Bounds along a uniform stretch of BHe₂⁷⁺ (isosceles triangle with apex angle 90°)

Two electrons move in the continuum around fixed nuclei: He(1) and He(2) are each a distance R from B, at an angle of 90°. In atomic units Ĥ = h₁ + h₂ + 1/r₁₂ + 22.8284…/R, with h = −∇²/2 − 2/r_He(1) − 5/r_B − 2/r_He(2), and the last term of Ĥ is the Coulomb energy among the centres. The point group is C2v, with He(1) at (0, 0.71, −0.39)R, B at (0, 0, 0.31)R and He(2) at (0, −0.71, −0.39)R. Enclose the lowest singlet and triplet at R = 0.5, 0.8 and 1.5, and the two-electron levels between those sizes.

Bounds are rounded outwards (lower ones down, upper ones up), with a²L rounded down and the tangents' coefficients up. Gaps come from the printed numbers.

Certified lower bounds on the lowest few levels of h are:

R | 1a₁ | 2a₁ | 1b₂ | 1b₁
0.5 | −20.676 | −10.018 | −9.919 | −8.175
0.8 | −17.578 | −9.165 | −8.685 | −7.096
1.5 | −15.181 | −6.891 | −6.489 | −5.617

The electrons' repulsion is positive, so filling those levels gives a lower bound, called bare. Bazley's bound restores part of the repulsion, by the Cauchy–Schwarz inequality 1/r₁₂ ≥ (Q r₁₂ Q)⁻¹ on a set Q of orbital pairs. Correlated Gaussians give the upper bound. If that lies below Bazley's bound ρ on the next level of the same symmetry (or a later one, if several are treated together), their residual, weighted by the inverse kinetic energy, gives a third lower bound (Temple and Lehmann). The lowest singlet has no node and so is totally symmetric, while for other spins the lower bounds are taken over every symmetry and Gaussians are tried in the likeliest. The leading configurations' weights are uncertified. These first tables omit the Coulomb energy among the centres, and give in brackets the gap to the upper bound as a share of the trial function's mean electron repulsion W.

R | lowest singlet found | W | bare | Bazley | ρ | best enclosure
0.5 | ¹A₁ (1a₁)² 99% | 2.889 | −41.352 | −38.543 (7.9%) | −28.768 | [−38.3154194, −38.3154016] (0.00062%)
0.8 | ¹A₁ (1a₁)² 98% | 2.771 | −35.156 | −32.484 (9.4%) | −25.233 | [−32.2222446, −32.2221795] (0.0023%)
1.5 | ¹A₁ (1a₁)² 98% | 2.808 | −30.362 | −27.684 (11%) | −21.126 | [−27.3814123, −27.3813959] (0.00058%)

R | lowest triplet found | W | bare | Bazley | ρ | best enclosure
0.5 | ³A₁ 1a₁ 2a₁ over 99% | 1.484 | −30.694 | −29.196 (2.1%) | −26.576 | [−29.164542, −29.164150] (0.026%)
0.8 | ³A₁ 1a₁ 2a₁ over 99% | 1.222 | −26.743 | −25.510 (1.9%) | −22.748 | [−25.486606, −25.486416] (0.016%)
1.5 | ³A₁ 1a₁ 2a₁ 98% | 0.843 | −22.072 | −21.200 (3.0%) | −19.373 | [−21.175191, −21.174975] (0.026%)

R | triplet − singlet with Bazley's bounds | with the best
0.5 | [9.1194016, 9.378850] | [9.1508596, 9.1512694]
0.8 | [6.7121795, 6.997584] | [6.7355735, 6.7358286]
1.5 | [6.1813959, 6.509025] | [6.2062049, 6.2064373]

Scaling lengths by R turns R²Ĥ into a kinetic energy plus R times a fixed potential, so for the total energy R²E is concave. At each size a, adding the centres' unrounded energy gives totals L ≤ E ≤ U. Chords of a²L bound R²E from below, and the trial function, of kinetic energy T, gives the tangent a²T + a(U − T)R from above. U is raised by 0.0001, which covers the rounding of T for R ≥ a/2.

a | singlet [L, U] | T | a²L | tangent | halfway to the next size
0.5 | [7.3414, 7.3416] | 23.0674 | 1.8353 | 5.7669 − 7.8629R | E(0.65) ∈ [−0.7, 1.6]
0.8 | [−3.6868, −3.6865] | 21.6931 | −2.3596 | 13.8836 − 20.3036R | E(1.15) ∈ [−11.3, −7.1]
1.5 | [−12.1625, −12.1623] | 21.9752 | −27.3657 | 49.4442 − 51.2062R | —

a | triplet [L, U] | T | a²L | tangent | halfway to the next size
0.5 | [16.4923, 16.4929] | 20.9087 | 4.1230 | 5.2272 − 2.2079R | E(0.65) ∈ [7.1, 8.9]
0.8 | [3.0489, 3.0493] | 18.0313 | 1.9512 | 11.5401 − 11.9856R | E(1.15) ∈ [−4.4, −1.7]
1.5 | [−5.9563, −5.9559] | 15.0948 | −13.4017 | 33.9633 − 31.5760R | —